He in a trap, lowest ¹Pᵉ state: a moment bootstrap for the energy, and which identities to add

Electrons 1 and 2 move around a fixed nucleus of charge 2. Their distances from it are a and b, and from each other u, and ∇ acts on the coordinates of both. A harmonic trap of frequency 1 pulls both towards the nucleus. E is the lowest level with orbital angular momentum 1 and even parity whose spatial wave function is symmetric in 1 and 2. In atomic units
  H = −∇²/2 + V, with V = −2/a − 2/b + 1/u + a²/2 + b²/2.
A large variational calculation gives E ≈ 4.35652 (computed). The task is to prove a lower bound without a basis set.

Use Hylleraas's coordinates s = a + b, t = a − b and u. Let p = ab, and let c = (a² + b² − u²)/(2ab) be the cosine of the angle at the nucleus. So V = 1/u − 2s/p + s²/4 + t²/4, and the configurations are |t| ≤ u ≤ s. The Cartesian coordinates x₁, y₁, x₂, y₂ are measured from the nucleus. The lowest state with angular momentum 0 about the z axis is unique and has no nodes beyond those that its symmetry forces, so it is χ times a function of s, t and u that is even in t, where χ = (x₁y₂ − y₁x₂)st. As ∇²χ = 0, ∇²(χf) = χΔf, where Δf = ∇²f + 2∇χ·∇f/χ. Then
  |∇s|² = 2, |∇t|² = 2, |∇u|² = 2, ∇s·∇t = 0, ∇s·∇u = s(1 − c)/u, ∇t·∇u = t(1 + c)/u, Δs = 4/s + 4s/p, Δt = 4/t − 4t/p, Δu = 12/u.

Let ψ be the lowest state, ⟨X⟩ the mean of X with weight |ψ|², and g = ∇ ln(ψ/χ). For any function f, ⟨f(H − E)⟩ = 0, which after integrating by parts reads
  ⟨f|g|²/2 + f(V − E) − Δf/4⟩ = 0.
For any vector field Y, integrating by parts gives
  ⟨Y·g + div Y/2⟩ = 0,
where div includes the weight |χ|², so that div(h∇v) = ∇h·∇v + hΔv. Here Y and ∇f must stay bounded near the charges, have no jumps, and grow at most like a power, so that no boundary term is left. The bootstrap keeps a few of these identities, forgets that they come from a wave function, and allows any probability distribution of the configuration and of g that satisfies them. The bound is the lowest energy of any allowed distribution. An identity that this distribution already satisfies can't improve it alone. One that it violates may not either, if other distributions tie with it. To prove a bound, add the identities with multipliers, so that f and Y become sums, and κ multiplies the virial theorem, ⟨|g|²/2 − V′/2⟩ = 0, where V′ is the derivative of V with respect to a dilation, which multiplies each term by its degree in length. Completing the square in g gives
  ⟨f(V − E) − κV′/2 − Δf/4 + div Y/2 − |Y|²/(2(f + κ))⟩ ≤ 0, provided that f ≥ 0 and f + κ ≥ 0.
So if the function in these brackets is nowhere negative with E₀ in place of E, then (E − E₀)⟨f⟩ ≥ 0, and E ≥ E₀. “Proved” means that this was verified rigorously for all configurations by Bernstein subdivision. Proved bounds are rounded down, and the gaps and their percentages come from the bounds and E as printed. Limits are for ε → 0⁺, and a vanishing probability can still add to a mean that is large there. The distributions are rounded, so they meet even the kept identities only to within about 3% of their terms.

Each round scans a list of 25 simple identities for single additions, taking each f with its matching Y. It also looks for groups, by adding all the identities up to some degree and, if they gain, dropping the least useful in turn. It sets aside additions that gain too little, are numerically doubtful, or would bring more than 8 new identities or 20 in all. Of the rest it keeps the one with the largest estimate of ln(old gap/new gap)/(n + 1), even if another has a better bound. Here n is the number of identities added, and the gap is to the computed E. Any other additions shown are picked afterwards, and only if their bounds are worse and don't nearly tie. The tests on the distributions also come afterwards, and play no part in the choice.

Start with (1) and (2):
  (1) f = 1: ⟨|g|²⟩/2 + ⟨1/u⟩ − 2⟨s/p⟩ + ⟨s²⟩/4 + ⟨t²⟩/4 − E = 0.
  (2) Y = ∇s: ⟨∇s·g⟩ + 2⟨1/s⟩ + 2⟨s/p⟩ = 0.
With f = 1 and Y = 1.8∇s, E ≥ 2.64 is proved, which leaves a gap of 1.7 to the computed E.
The allowed distribution with the lowest energy is about this one (computed), which no wave function has:
  probability 1 at s = 2.8, t = 0, u = 2.8 (in line on opposite sides of the nucleus), with g = −1.8∇s

Round 1. Some of the candidate identities, tested on this distribution with E = 2.64:
  (3) Y = t∇t: ⟨t∇t·g⟩ + 3 − 2⟨t²/p⟩ = 0.
    Here the left side is 0 + 3.00 + 0 ≈ 3.00.
  (4) Y = ∇u: ⟨∇u·g⟩ + 6⟨1/u⟩ = 0.
    Here the left side is −3.60 + 2.14 ≈ −1.46.
  (5) The virial theorem, from ⟨[H, G]⟩ = 0 for the generator G of dilations: ⟨|g|²⟩/2 + ⟨1/u⟩/2 − ⟨s/p⟩ − ⟨s²⟩/4 − ⟨t²⟩/4 = 0.
    Here the left side is 3.24 + 0.18 − 1.43 − 1.96 + 0 ≈ 0.03.
  (6) Y = s∇s: ⟨s∇s·g⟩ + 3 + 2⟨s²/p⟩ = 0.
    Here the left side is −10.1 + 3.0 + 8.0 ≈ 0.9.
Adding identities to those kept so far would give (computed):
  (3): no gain (meaning under about 1% of what is left to gain)
  (4): E ≥ 2.75
  (5): no gain
  (3) and (6): E ≥ 3.89
  (6): E ≥ 2.94
Keep (3) and (6). With f = 1 and Y = (1 + 0.33s)∇s + 0.33t∇t, E ≥ 3.88 is proved, which leaves a gap of 0.48.
The allowed distribution with the lowest energy is about this one (computed), which no wave function has:
  probability 1 at s = 3.33, t = 0, u = 3.33 (in line on opposite sides of the nucleus), with g = −2.1∇s
  probability 0.15ε at s = 1 + ε, t = 1, u = 1 (electron 2 at the nucleus, in line on the same side of the nucleus), with g = −1.33∇s − 0.33∇t
  probability 0.15ε at s = 4 + ε, t = 4, u = 4 (electron 2 at the nucleus, in line on the same side of the nucleus), with g = −2.32∇s − 1.32∇t

Round 2. Some of the candidate identities, tested on this distribution with E = 3.88:
  (7) Y = s∇u: ⟨s∇u·g⟩ + ⟨s(13 − c)/u⟩/2 = 0.
    Here the left side is −14.0 + 7.0 ≈ −7.0.
  (8) Y = u∇s: ⟨u∇s·g⟩ + ⟨s(1 − c)/u⟩/2 + 2⟨u/s⟩ + 2⟨su/p⟩ = 0.
    Here the left side is −14.0 + 1.0 + 2.0 + 11.0 ≈ 0.0.
  (4) as above.
    Here the left side is −4.20 + 1.80 ≈ −2.40.
Adding identities to those kept so far would give (computed):
  (7): no gain
  (8): no gain
  (4) and (8): E ≥ 4.13
  (4): E ≥ 4.04
Keep (4) and (8). With f = 1 and Y = (1 + 0.287s + 0.086u)∇s + 0.373t∇t − 0.11∇u, E ≥ 4.12 is proved, which leaves a gap of 0.24.
The allowed distribution with the lowest energy is about this one (computed), which no wave function has:
  probability 0.45 at s = 3.23, t = 0, u = 2.07 (80° apart as seen from the nucleus), with g = −2.11∇s + 0.11∇u
  probability 0.35 at s = 3.66, t = 0, u = 3.66 (in line on opposite sides of the nucleus), with g = −2.37∇s + 0.11∇u
  probability 0.2 at s = 2.82, t = 1.28, u = 1.28 (in line on the same side of the nucleus), with g = −1.92∇s − 0.48∇t + 0.11∇u
  probability 0.12ε at s = 4 + ε, t = 4, u = 4 (electron 2 at the nucleus, in line on the same side of the nucleus), with g = −2.49∇s − 1.49∇t + 0.11∇u
  probability 0.12ε at s = 1 + ε, t = 1, u = 1 (electron 2 at the nucleus, in line on the same side of the nucleus), with g = −1.37∇s − 0.37∇t + 0.11∇u

Round 3. Some of the candidate identities, tested on this distribution with E = 4.12:
  (9) f = t²: ⟨t²|g|²⟩/2 − 3 + ⟨t²/u⟩ + 2⟨t²/p⟩ − 2⟨st²/p⟩ + ⟨s²t²⟩/4 + ⟨t⁴⟩/4 − E⟨t²⟩ = 0.
    Here the left side is 1.25 − 3.00 + 0.26 + 2.82 − 9.33 + 0.65 + 0.13 − 1.35 ≈ −8.57.
  (10) f = u: ⟨u|g|²⟩/2 − 3⟨1/u⟩ + 1 − 2⟨su/p⟩ + ⟨s²u⟩/4 + ⟨t²u⟩/4 − E⟨u⟩ = 0.
    Here the left side is 11.4 − 1.4 + 1.0 − 8.4 + 7.2 + 0.1 − 10.2 ≈ −0.3.
  (11) Y = u∇u: ⟨u∇u·g⟩ + 7 = 0.
    Here the left side is −8.29 + 7.00 ≈ −1.29.
  (12) Y = t²∇s: ⟨t²∇s·g⟩ + 2⟨t²/s⟩ + 2⟨st²/p⟩ = 0.
    Here the left side is −1.26 + 0.23 + 9.33 ≈ 8.30.
  (13) f = s: ⟨s|g|²⟩/2 − ⟨1/s⟩ + ⟨s/u⟩ − ⟨s/p⟩ − 2⟨s²/p⟩ + ⟨s³⟩/4 + ⟨st²⟩/4 − E⟨s⟩ = 0.
    Here the left side is 14.8 − 0.3 + 1.5 − 1.8 − 10.8 + 9.2 + 0.2 − 13.6 ≈ −0.8.
  (5) as above.
    Here the left side is 4.43 + 0.23 − 1.78 − 2.74 − 0.08 ≈ 0.06.
Adding identities to those kept so far would give (computed):
  (10): no gain
  (11): E ≥ 4.131
  (9) and (12): E ≥ 4.224
  (13): no gain
  (5): no gain
Keep (9) and (12). Leaving one of them out would give, for example (computed):
  (9) alone: no gain
With f = 1 + 0.002t² and Y = (1.051 + 0.3s + 0.01u + 0.04t²)∇s + 0.4t∇t − 0.07∇u, E ≥ 4.222 is proved, which leaves a gap of 0.13.
The allowed distribution with the lowest energy is about this one (computed), which no wave function has:
  probability 0.86993 at s = 3.15, t = 1.06, u = 2.35 (90° apart as seen from the nucleus), with g = −2.06∇s − 0.42∇t + 0.07∇u
  probability 0.13 at s = 3.24, t = 1.79, u = 1.86 (22° apart as seen from the nucleus), with g = −2.16∇s − 0.711∇t + 0.07∇u
  probability 0.00007 at s = 12, t = 10, u = 10 (in line on the same side of the nucleus), with g = −7.29∇s − 3.33∇t + 0.058∇u
  probability 0.12ε at s = 1.16 + ε, t = 1.16, u = 1.16 (electron 2 at the nucleus, in line on the same side of the nucleus), with g = −1.46∇s − 0.463∇t + 0.07∇u

Round 4. Some of the candidate identities, tested on this distribution with E = 4.222:
  (14) f = s²: ⟨s²|g|²⟩/2 − 3 + ⟨s²/u⟩ − 2⟨s²/p⟩ − 2⟨s³/p⟩ + ⟨s⁴⟩/4 + ⟨s²t²⟩/4 − E⟨s²⟩ = 0.
    Here the left side is 44.0 − 3.0 + 4.4 − 9.9 − 30.2 + 25.4 + 3.8 − 42.2 ≈ −7.7.
  (11) as above.
    Here the left side is −6.10 + 7.00 ≈ 0.90.
  (5) as above.
    Here the left side is 4.33 + 0.22 − 1.72 − 2.50 − 0.35 ≈ −0.02.
  (7) as above.
    Here the left side is −8.32 + 8.95 ≈ 0.63.
  (15) Y = s²∇s: ⟨s²∇s·g⟩ + 4⟨s⟩ + 2⟨s³/p⟩ = 0.
    Here the left side is −40.8 + 12.6 + 30.2 ≈ 2.0.
Adding identities to those kept so far would give (computed):
  (11): E ≥ 4.232
  (5): no gain
  (7): E ≥ 4.242
  (14) and (15): E ≥ 4.286
Keep (14) and (15). Leaving one of them out would give, for example (computed):
  (14) alone: no gain
With f = 1 + 0.019s² and Y = (1.475 − 0.116s + 0.009u + 0.13s² + 0.07t²)∇s + 0.46t∇t − 0.08∇u, E ≥ 4.285 is proved, which leaves a gap of 0.072.
The allowed distribution with the lowest energy is about this one (computed), which no wave function has:
  probability 0.871 at s = 3, t = 1.09, u = 2.24 (89° apart as seen from the nucleus), with g = −2.05∇s − 0.43∇t + 0.068∇u
  probability 0.066 at s = 2.53, t = 1.53, u = 1.53 (in line on the same side of the nucleus), with g = −1.95∇s − 0.627∇t + 0.071∇u
  probability 0.063 at s = 5, t = 1.9, u = 3.5 (79° apart as seen from the nucleus), with g = −3∇s − 0.59∇t + 0.054∇u
  probability 0.083ε at s = 1.6 + ε, t = 1.6, u = 1.6 (electron 2 at the nucleus, in line on the same side of the nucleus), with g = −1.73∇s − 0.702∇t + 0.076∇u

Round 5. Some of the candidate identities, tested on this distribution with E = 4.285:
  (16) Y = st∇t: ⟨st∇t·g⟩ + 3⟨s⟩ − 2⟨st²/p⟩ = 0.
    Here the left side is −3.32 + 9.28 − 5.22 ≈ 0.74.
  (11) as above.
    Here the left side is −6.34 + 7.00 ≈ 0.66.
  (13) as above.
    Here the left side is 14.5 − 0.3 + 1.4 − 1.7 − 10.0 + 8.1 + 1.2 − 13.3 ≈ −0.1.
  (5) as above.
    Here the left side is 4.50 + 0.22 − 1.73 − 2.46 − 0.35 ≈ 0.18.
  (17) Y = su∇s: ⟨su∇s·g⟩ + ⟨s²(1 − c)/u⟩/2 + 3⟨u⟩ + 2⟨s²u/p⟩ = 0.
    Here the left side is −31.0 + 1.9 + 6.8 + 22.2 ≈ −0.1.
Adding identities to those kept so far would give (computed):
  (16): E ≥ 4.327
  (11): E ≥ 4.293
  (13): E ≥ 4.315
  (5): E ≥ 4.289
  (17): no gain
Keep (16). With f = 1 + 0.011s² + 0.02t² and Y = (1.0034 + 0.1947s + 0.006u + 0.07s² + 0.045t²)∇s + (0.2164t + 0.08st)∇t − 0.08∇u, E ≥ 4.326 is proved, which leaves a gap of 0.031.
The allowed distribution with the lowest energy is about this one (computed), which no wave function has:
  probability 0.32 at s = 2.42, t = 0, u = 2.23 (134° apart as seen from the nucleus), with g = −1.78∇s + 0.075∇u
  probability 0.3 at s = 3.95, t = 1.37, u = 2.7 (78° apart as seen from the nucleus), with g = −2.45∇s − 0.6∇t + 0.066∇u
  probability 0.2 at s = 3.15, t = 1.34, u = 2.28 (81° apart as seen from the nucleus), with g = −2.1∇s − 0.55∇t + 0.07∇u
  probability 0.18 at s = 2.66, t = 1.74, u = 1.74 (in line on the same side of the nucleus), with g = −1.9∇s − 0.656∇t + 0.07∇u
  probability 0.018ε at s = 1 + ε, t = 1, u = 1 (electron 2 at the nucleus, in line on the same side of the nucleus), with g = −1.28∇s − 0.29∇t + 0.078∇u

Round 6. Some of the candidate identities, tested on this distribution with E = 4.326:
  (5) as above.
    Here the left side is 4.40 + 0.22 − 1.69 − 2.45 − 0.37 ≈ 0.11.
  (18) Y = su∇u: ⟨su∇u·g⟩ + ⟨s(15 − c)⟩/2 = 0.
    Here the left side is −20.0 + 22.9 ≈ 2.9.
Adding identities to those kept so far would give (computed):
  (5): E ≥ 4.3281
  (18): E ≥ 4.3335
Keep (18). With f = 1 + 0.0137s² + 0.017t² and Y = (1.0557 + 0.1825s − 0.021u + 0.08s² + 0.047t²)∇s + (0.2248t + 0.08st)∇t + (0.004su − 0.11)∇u, E ≥ 4.332 is proved, which leaves a gap of 0.025.
The allowed distribution with the lowest energy is left out, because once rounded it would make an addition that gains look useless.

Round 7. Some of the candidate identities:
  (19) Y = u²∇u: ⟨u²∇u·g⟩ + 8⟨u⟩ = 0.
  (20) Y = tu∇t: ⟨tu∇t·g⟩ + ⟨t²(1 + c)/u⟩/2 + 3⟨u⟩ − 2⟨t²u/p⟩ = 0.
Adding identities to those kept so far would give (computed):
  (13): E ≥ 4.3348
  (11): E ≥ 4.3339
  (5), (7), (13), (19) and (20): E ≥ 4.3471
  (10): no gain
  (19): E ≥ 4.3375
Keep (5), (7), (13), (19) and (20). Leaving one of them out would give, for example (computed):
  (5), (7), (13) and (19) alone: E ≥ 4.3427
  (7), (13), (19) and (20) alone: E ≥ 4.3387
With f = 1 + 11s + 0.008s² + 0.17t², Y = (10.97 + 6.33s − 0.5u + 5s² + 1.12t²)∇s + (−2.475t + 5.1st + 0.3tu)∇t + (−0.4 − 1.5s + 0.513su − 0.25u²)∇u and κ = 3, E ≥ 4.3467 is proved, which leaves a gap of 0.0098.
One more round was tried, but did not end in a better proved bound.

With 17 identities, the gap is 0.57% of the first one.